Orientation of ⁶³Cu⁷⁹Br in 8 kV/cm

Treat ⁶³Cu⁷⁹Br as a rigid linear rotor with B = 2.921 GHz. A static field of 8 kV/cm acts on its dipole of 4.81 D (B3LYP/def2-TZVPPD). The coupling is 0.5034 GHz per D·kV/cm. In units of B, rounded, with constants dropped and nuclear spin ignored,

H = J² − 6.63 cos θ,

where θ is the angle between axis and field. The angular momentum J has projection M = 0 on the field. Bound the lowest energy E in this sector, and its ⟨cos θ⟩. All claims are about this model, not about experiment.

Bounds, including derived ones and the tabulated min U and max U, are rounded outwards (lower ones down, upper ones up). Slacks come from the printed numbers.

Put c = cos θ and write the state's θ dependence as f(c). Then H takes f to −(1 − c²)f″ + 2cf′ + (−6.63c)f. Dropping the derivatives gives E ≥ −6.63, from c = 1. The field-free state f = 1 has ⟨c⟩ = 0 and ⟨c²⟩ = 1/3, so E ≤ 0.000.

For f = exp(∫W dc) the local energy is

U = −6.63c + 2cW − (1 − c²)(W′ + W²),

and Barta's inequalities put E between its least and greatest values on [−1, 1]. The least is concave in W, so finding a good polynomial W is a convex problem.

W = 1.55 gives U = −2.4025 − 3.53c + 2.4025c², with minimum −3.699 at c = 0.73.

W = 1.901 − 0.359c gives U ≈ −3.2548 − 1.46308c + 2.40792c² − 1.36492c³ + 0.12888c⁴, with minima −3.5470 at c = 0.51 and −3.5460 at c = 1.

W = 2.031 − 0.635c + 0.1626c² gives U ≈ −3.489961 − 0.31383c + 1.156255c² − 1.722468c³ + 1.037267c⁴ − 0.206502c⁵ + 0.026439c⁶, with minima −3.51922 at c = 0.25 and −3.51933 at c = 0.86.

In the table, Ritz's upper bound uses a polynomial f of one degree more than W. Degree 25 gives E ≤ −3.51122537, which is 3.51 below the field-free state's energy. Slack is the distance from min U up to that bound, relative to 3.51. The moments are those of the dual optimum, an uncertified distribution on the lowest points of U.

degree of W | min U | slack | max U | Ritz | ⟨c⟩ | ⟨c²⟩ | time
0 | −3.70 | 5.4% | 3.6 | −2.95 | 0.729 | 0.531 | 30 ms
1 | −3.548 | 1.0% | 2.2 | −3.465 | 0.722 | 0.580 | 50 ms
2 | −3.5194 | 0.23% | 1.0 | −3.5097 | 0.722 | 0.586 | 60 ms
3 | −3.5140 | 0.079% | 0.2 | −3.511203 | 0.723 | 0.588 | 90 ms
5 | −3.51166 | 0.012% | −1.2 | −3.51122537 | 0.723 | 0.588 | 200 ms
7 | −3.511325 | 0.0028% | −2.2 | −3.51122537 | 0.723 | 0.589 | 300 ms
10 | −3.511240 | 0.00042% | −3.08 | −3.51122537 | 0.723 | 0.589 | 500 ms

The state of degree 25 has ⟨c⟩ = 0.723 and ⟨c²⟩ = 0.589. Altogether −3.511240 ≤ E ≤ −3.51122537, or about −10.26 GHz for ⁶³Cu⁷⁹Br. Barta's lower bound is closer than Ritz's upper one at degree 0 and 1. The constant W = 6.63/2 would make U flat, and the bound exact, if the cos²θ coupling were W² ≈ 11.0 in place of 0.

E is concave in the coupling x = 6.63 of cos θ, with slope −⟨cos θ⟩. Lower bounds on either side (each from its own W), with the Ritz bound at x (rounded up), therefore enclose the slope. W of degree 0 gives E ≥ −1.64 at x = 3.63 and E ≥ −5.97 at 9.63, so (−1.64 + 3.51)/3 ≤ ⟨cos θ⟩ ≤ (−3.51 + 5.97)/3, or 0.62 ≤ ⟨cos θ⟩ ≤ 0.82. W of degree 1 gives E ≥ −2.837 at x = 5.63 and E ≥ −4.279 at 7.63, so (−2.837 + 3.511)/1 ≤ ⟨cos θ⟩ ≤ (−3.511 + 4.279)/1, or 0.674 ≤ ⟨cos θ⟩ ≤ 0.768. W of degree 10 gives E ≥ −3.48956 at x = 6.6 and E ≥ −3.532938 at 6.66, so (−3.48956 + 3.511225)/0.03 ≤ ⟨cos θ⟩ ≤ (−3.511225 + 3.532938)/0.03, or 0.7221 ≤ ⟨cos θ⟩ ≤ 0.7238. The mean dipole of ⁶³Cu⁷⁹Br along the field is between 3.4733 and 3.4815 D.

Gaps and ratios use the printed bounds unless stated. Intermediate decimals and uncertified values are each rounded from full precision. The final lower bound is the table's at degree 10.